Where Temple's bound loses for ¹Σ⁺, ³Σ⁺ and ³Π in BeHeH⁵⁺ (line with spacings R and 2R, R = 1 bohr)

Two electrons move in the continuum around fixed nuclei: Be, He and H lie on a line in that order, with spacings R and 2R, where R = 1. In atomic units Ĥ = h₁ + h₂ + 1/r₁₂, with h = −∇²/2 − 4/r_Be − 2/r_He − 1/r_H. Energies omit the nuclear repulsion, 8/1 + 2/2 + 4/3 ≈ 10.333. The point group is C∞v, of whose rotations about the z axis only multiples of 45° are used to sort the states. In each of the sectors ¹Σ⁺ (totally symmetric), ³Σ⁺ and ³Π (transforming like x), the levels are E₀ ≤ E₁ ≤ …, with each multiplet counted once. How is a trial function's residual spread over kinetic energy, and what does weighting it gain?

Bounds are rounded outwards (lower ones and ρ down, upper ones up), and gaps and percentages come from the printed numbers. Gaps, w and w·m are rounded up, and shares of ‖r‖² down.

Certified lower bounds on the levels of h include −10.393 (1σ), −5.855 (2σ), −3.955 (1π), −3.451 (3σ), −2.997 (4σ), −2.478 (2π) and −2.014 (3π). Their sums bound the levels of Ĥ, as the repulsion is positive. Bazley's projection, 1/r₁₂ ≥ (Q r₁₂ Q)⁻¹ with Q spanned by the pairs of 34 orbitals, restores part of it:

sector | some low configurations without repulsion | Bazley's E₀ ≥ | Bazley's E₁ ≥
¹Σ⁺ | (1σ)² −20.786, 1σ 2σ −16.248, 1σ 3σ −13.844 | −18.691 | −15.092
³Σ⁺ | 1σ 2σ −16.248, 1σ 3σ −13.844, 1σ 4σ −13.390 | −15.294 | −13.067
³Π | 1σ 1π −14.348, 1σ 2π −12.871, 1σ 3π −12.407 | −13.426 | −12.278

For a normalized ψ of K symmetrized correlated Gaussians, λ = ⟨Ĥ⟩ is an upper bound and r = (Ĥ − λ)ψ is the residual. If λ < ρ ≤ E₁, then (Ĥ − E₀)(Ĥ − ρ) ≥ 0, which gives Temple's E₀ ≥ λ − ‖r‖²/(ρ − λ). Even with half its kinetic energy, h is certified to stay above −20. So with T the electrons' kinetic energy and any s > 0, Ĥ + c ≥ (T + s)/2 for c = 40 + s/2. Dividing the product by Ĥ + c discounts the residual's short wavelengths, and gives the weighted bound E₀ ≥ λ − μ(ρ + c)/(ρ − λ) for a certified μ ≥ 2⟨r|(T + s)⁻¹|r⟩. Both norms are rounded up far enough to cover the rounding of λ.

Both norms come from m(t) = ⟨r|exp(−tT)|r⟩, in which kinetic energies above about 1/t are damped: ‖r‖² = m(0), and μ must be at least 2∫exp(−st)m(t)dt over t > 0. That integrand is convex, so trapezoids overestimate it, and any μ ≥ Σ w·m will do. The weight w is exp(−st) times the lengths of the intervals beside t, with 2/s for the unbounded one. Each sector's first table has m for several bases, and that sum for the largest, all rounded up. Its second compares some smaller bases' gaps with their error, estimated by the height δ of their λ above the best one.

¹Σ⁺ has ρ = −15.092, s = 10 and c = 45:

t | m, K = 16 | m, K = 64 | m, K = 256 | w | w·m
0 | 24.8 | 3.76 | 0.927 | 5.00×10⁻⁸ | 4.64×10⁻⁸
5×10⁻⁸ | not computed | not computed | 0.214 | 2.00×10⁻⁷ | 4.28×10⁻⁸
2×10⁻⁷ | not computed | not computed | 0.0503 | 9.50×10⁻⁷ | 4.78×10⁻⁸
1×10⁻⁶ | not computed | 0.821 | 0.00493 | 4.80×10⁻⁶ | 2.37×10⁻⁸
5×10⁻⁶ | not computed | 0.266 | 0.00127 | 1.90×10⁻⁵ | 2.42×10⁻⁸
2×10⁻⁵ | 9.22 | 0.113 | 0.000554 | 9.50×10⁻⁵ | 5.27×10⁻⁸
0.0001 | 3.15 | 0.0339 | 0.000210 | 0.000480 | 1.01×10⁻⁷
0.0005 | 1.07 | 0.00896 | 7.61×10⁻⁵ | 0.00190 | 1.45×10⁻⁷
0.002 | 0.358 | 0.00257 | 2.74×10⁻⁵ | 0.00932 | 2.56×10⁻⁷
0.01 | 0.0710 | 0.000545 | 5.39×10⁻⁶ | 0.0435 | 2.35×10⁻⁷
0.05 | 0.0113 | 7.67×10⁻⁵ | 5.48×10⁻⁷ | 0.116 | 6.36×10⁻⁸
0.2 | 0.00160 | 1.05×10⁻⁵ | 5.36×10⁻⁸ | 0.0474 | 2.55×10⁻⁹

The sum is at most 1.05×10⁻⁶. With μ = 1.05×10⁻⁶ and λ = −18.48492593 the gap is 1.05×10⁻⁶·29.908/3.39292593 ≤ 0.00000926, against Temple's 0.927/3.39292593 ≤ 0.274. So E₀ ∈ [−18.48493519, −18.48492593].

K | λ | δ | ‖r‖² | μ | Temple gap/δ | weighted gap/δ
1 | −17.015 | 1.47 | 132 | 2.52 | 47 | 27
2 | −18.078 | 0.407 | 118 | 0.756 | 97 | 19
4 | −18.324 | 0.161 | 79.8 | 0.298 | 153 | 17
8 | −18.449 | 0.0359 | 43.4 | 0.0681 | 360 | 17

³Σ⁺ has ρ = −13.067, s = 10 and c = 45:

t | m, K = 16 | m, K = 64 | m, K = 256 | w | w·m
0 | 24.2 | 4.76 | 0.857 | 2.00×10⁻⁷ | 1.72×10⁻⁷
2×10⁻⁷ | not computed | not computed | 0.0992 | 1.00×10⁻⁶ | 9.92×10⁻⁸
1×10⁻⁶ | not computed | not computed | 0.0198 | 4.80×10⁻⁶ | 9.51×10⁻⁸
5×10⁻⁶ | not computed | 0.841 | 0.00644 | 1.90×10⁻⁵ | 1.23×10⁻⁷
2×10⁻⁵ | not computed | 0.301 | 0.00264 | 9.50×10⁻⁵ | 2.51×10⁻⁷
0.0001 | 5.75 | 0.0830 | 0.000922 | 0.000480 | 4.43×10⁻⁷
0.0005 | 1.94 | 0.0252 | 0.000319 | 0.00190 | 6.07×10⁻⁷
0.002 | 0.750 | 0.00836 | 0.000122 | 0.00932 | 1.14×10⁻⁶
0.01 | 0.169 | 0.00209 | 2.77×10⁻⁵ | 0.0435 | 1.21×10⁻⁶
0.05 | 0.0289 | 0.000307 | 3.28×10⁻⁶ | 0.116 | 3.81×10⁻⁷
0.2 | 0.00469 | 3.32×10⁻⁵ | 3.17×10⁻⁷ | 0.0474 | 1.51×10⁻⁸

The sum is at most 4.54×10⁻⁶. With μ = 4.54×10⁻⁶ and λ = −15.2741381 the gap is 4.54×10⁻⁶·31.933/2.2071381 ≤ 0.0000657, against Temple's 0.857/2.2071381 ≤ 0.389. So E₀ ∈ [−15.2742038, −15.2741381].

K | λ | δ | ‖r‖² | μ | Temple gap/δ | weighted gap/δ
4 | −15.082 | 0.192 | 60.7 | 0.273 | 157 | 23
8 | −15.212 | 0.0621 | 40.5 | 0.102 | 304 | 24
16 | −15.261 | 0.0131 | 24.2 | 0.0269 | 842 | 30
32 | −15.2724 | 0.00174 | 11.2 | 0.00373 | 2919 | 31
64 | −15.27398 | 0.000158 | 4.76 | 0.000363 | 13651 | 33

³Π has ρ = −12.278, s = 10 and c = 45 (its Gaussians also reach ³Φ, which Bazley's bound puts above −11.663):

t | m, K = 16 | m, K = 64 | m, K = 256 | w | w·m
0 | 17.1 | 3.39 | 1.25 | 1.00×10⁻⁶ | 1.25×10⁻⁶
1×10⁻⁶ | not computed | not computed | 0.0928 | 5.00×10⁻⁶ | 4.64×10⁻⁷
5×10⁻⁶ | not computed | 0.395 | 0.0275 | 1.90×10⁻⁵ | 5.23×10⁻⁷
2×10⁻⁵ | not computed | 0.148 | 0.00845 | 9.50×10⁻⁵ | 8.03×10⁻⁷
0.0001 | 2.57 | 0.0509 | 0.00260 | 0.000480 | 1.25×10⁻⁶
0.0005 | 0.706 | 0.0164 | 0.000995 | 0.00190 | 1.90×10⁻⁶
0.002 | 0.290 | 0.00691 | 0.000417 | 0.00932 | 3.89×10⁻⁶
0.01 | 0.0856 | 0.00208 | 0.000122 | 0.0435 | 5.31×10⁻⁶
0.05 | 0.0171 | 0.000364 | 2.24×10⁻⁵ | 0.116 | 2.60×10⁻⁶
0.2 | 0.00276 | 5.33×10⁻⁵ | 3.08×10⁻⁶ | 0.0474 | 1.46×10⁻⁷

The sum is at most 1.82×10⁻⁵. With μ = 1.82×10⁻⁵ and λ = −13.400099 the gap is 1.82×10⁻⁵·32.722/1.122099 ≤ 0.000531, against Temple's 1.25/1.122099 ≤ 1.12. So E₀ ∈ [−13.400630, −13.400099].

K | λ | δ | ‖r‖² | μ | Temple gap/δ | weighted gap/δ
2 | −13.036 | 0.364 | 70.8 | 0.556 | 257 | 66
4 | −13.282 | 0.118 | 51.0 | 0.184 | 430 | 51
8 | −13.367 | 0.0331 | 31.7 | 0.0560 | 879 | 51

At most 2.72 m(t) of ‖r‖² can lie at kinetic energies T < 1/t, so the rest lies higher. That share is shown for the largest basis, using a lower bound on its ‖r‖². The table also gives the factors by which the error and the two norms fall as K grows, and the enclosure's width relative to the ionization energy (the ion's ground energy, from a separate trial function, less this level's upper bound: −10.388 + 18.484 = 8.096 for ¹Σ⁺, −10.388 + 15.274 = 4.886 for ³Σ⁺, −10.388 + 13.400 = 3.012 for ³Π).

sector | share of ‖r‖² | K | δ falls by | μ by | ‖r‖² by | width | seconds for the largest basis
¹Σ⁺ | 1 − 2.72·0.0503/0.923 ≥ 85% at T > 5000000 | 2 → 8 | 11 | 11 | 2.7 | 0.00011% | 28
³Σ⁺ | 1 − 2.72·0.0198/0.856 ≥ 93% at T > 1000000 | 16 → 64 | 83 | 74 | 5.1 | 0.0013% | 27
³Π | 1 − 2.72·0.0928/1.24 ≥ 79% at T > 1000000 | 2 → 8 | 11 | 9.9 | 2.2 | 0.018% | 41